Lower bounds from smaller clusters, for charges (−3, −1, −2, +6) of masses (3, 2, 2, 1) in a plane

Four point charges move in a continuous plane, with H = Σ pᵢ²/2mᵢ + Σᵢ<ⱼ qᵢqⱼ/rᵢⱼ and ħ = 1. Particles 1 to 4 have charges −3, −1, −2, +6 and masses 3, 2, 2, 1. E is the bottom of the spectrum, at zero total momentum. Labels such as 14 name groups of particles. Bound E by splitting H.

Bounds are rounded outwards (lower ones down, upper ones up). Gaps, and percentages of them, come from the printed numbers.

If H is split into pieces, E is at least the sum of their ground energies. An attraction −g/r with kinetic energy νk²/2, where the momentum k is conjugate to the separation, has the ground energy −2g²/ν. An isolated pair has ν = 1/mᵢ + 1/mⱼ:
attracting pairs | g | ν | energy alone
14 | 18 | 4/3 | −486
24 | 6 | 1.5 | −48
34 | 12 | 1.5 | −192

Drop the repulsions (12, 13, 23) and divide each particle's kinetic energy equally among its attractions. Rounded down, the pairs get ν₁₄ = 2/3; ν₂₄ = ν₃₄ = 5/6, so E ≥ −2[324/(2/3) + 36/(5/6) + 144/(5/6)] = −1404.0. Better, particle 4 gives 0.77 to 14 and 0.23 to 34. Then ν₁₄ = 1.103; ν₂₄ = 0.5; ν₃₄ = 0.73, and E ≥ −2[324/1.103 + 36/0.5 + 144/0.73] ≥ −1126.1.

At zero total momentum p₁ can be eliminated, and any combination Σcₙpₙ with cⱼ − cᵢ = 1 (and c₁ = 0) is conjugate to the separation of i and j. A semidefinite program picks
k₁₄ = 0.386p₂ + 0.462p₃ + p₄, ν₁₄ = 1.224
k₂₄ = −0.861p₂ − 0.032p₃ + 0.139p₄, ν₂₄ = 0.857
k₃₄ = −0.115p₂ − 0.714p₃ + 0.286p₄, ν₃₄ = 1.119
To three decimals, Σνk² is 0.832p₂² + 0.833p₃² + 1.332p₄² + 0.668p₂·p₃ + 0.666p₂·p₄ + 0.666p₃·p₄, and twice the kinetic energy is 0.833p₂² + 0.833p₃² + 1.333p₄² + 0.667p₂·p₃ + 0.667p₂·p₄ + 0.667p₃·p₄. Unrounded, the latter minus the former is positive semidefinite. So E ≥ −2[324/1.224 + 36/0.857 + 144/1.119] ≥ −870.8.

A triple can also keep part of a repulsion. Each takes a positive part of the kinetic form, which fixes its three ν (rounded here, with their shares of the isolated values; the rest of each is spent in triples that lack that pair). Its energy is at least inf (hφ)/φ for its Hamiltonian h and any φ > 0 (Barta). Here log φ is a polynomial of 255 terms in compactified distances, and Bernstein expansions verify the infimum. With optimized shares:
124: potential −2.7/r₁₄ − 3.66/r₂₄ + 3/r₁₂, with ν₁₄ = 0.1969 (15%), ν₂₄ = 0.5536 (37%), ν₁₂ = 0.2973 (36%). Its pair 14 alone would have −74.05, and the triple is above −79.61.
134: potential −15.3/r₁₄ − 10.44/r₃₄ + 6/r₁₃, with ν₁₄ = 1.133 (85%), ν₃₄ = 1.268 (85%), ν₁₃ = 0.620 (74%). Its pair 14 alone would have −413.2, and the triple is above −487.90.
234: potential −2.34/r₂₄ − 1.56/r₃₄ + 2/r₂₃, with ν₂₄ = 0.4354 (29%), ν₃₄ = 0.1956 (13%), ν₂₃ = 0.2609 (26%). Its pair 24 alone would have −25.15, and the triple is above −28.45.
So E ≥ −79.61 − 487.90 − 28.45 ≥ −596.0.

From above, 200 correlated Gaussians give E ≤ −585.5, in ball arithmetic. Relative to that energy:
pieces | E ≥ | gap | seconds
pairs, equal shares | −1404.0 | 140% | –
pairs, tuned shares | −1126.1 | 92% | –
pairs, mixed momenta | −870.8 | 49% | 0.03
triples | −596.0 | 1.8% | 140
Thus −596.0 ≤ E ≤ −585.5, from the row for triples. Triples close 96% of the gap that pairs leave.

The rest is uncertified. The triples' own trial energies add up to −591.4, so up to about 44% of their gap comes from bounding them, and the rest from the splitting. With the repulsions dropped, the best triples would give about −845. In the Gaussian state the repulsion is 23.7 (12), 131 (13) and 14.1 (23), or 59% of the pairs' gap of 285.3. Each triple's mean in that state exceeds its bound. The last column is the loss, relative to |E|, of the best splitting without that triple and its copies.
triple | mean | excess, over all copies | loss without it
124 | −76.05 | 3.56 | 7.9%
134 | −484.04 | 3.86 | 32%
234 | −25.42 | 3.03 | 3.4%

The relaxations' optimal ⟨1/r⟩, beside the Gaussian state's:
pairs | coupling | pairs' optimum | triples' optimum | Gaussians
12 | +3 | dropped | 9.7 | 7.89
13 | +6 | dropped | 21 | 21.9
14 | −18 | 58.8 | 53 | 53.2
23 | +2 | dropped | 7.6 | 7.05
24 | −6 | 28.0 | 12 | 8.35
34 | −12 | 42.9 | 28 | 27.7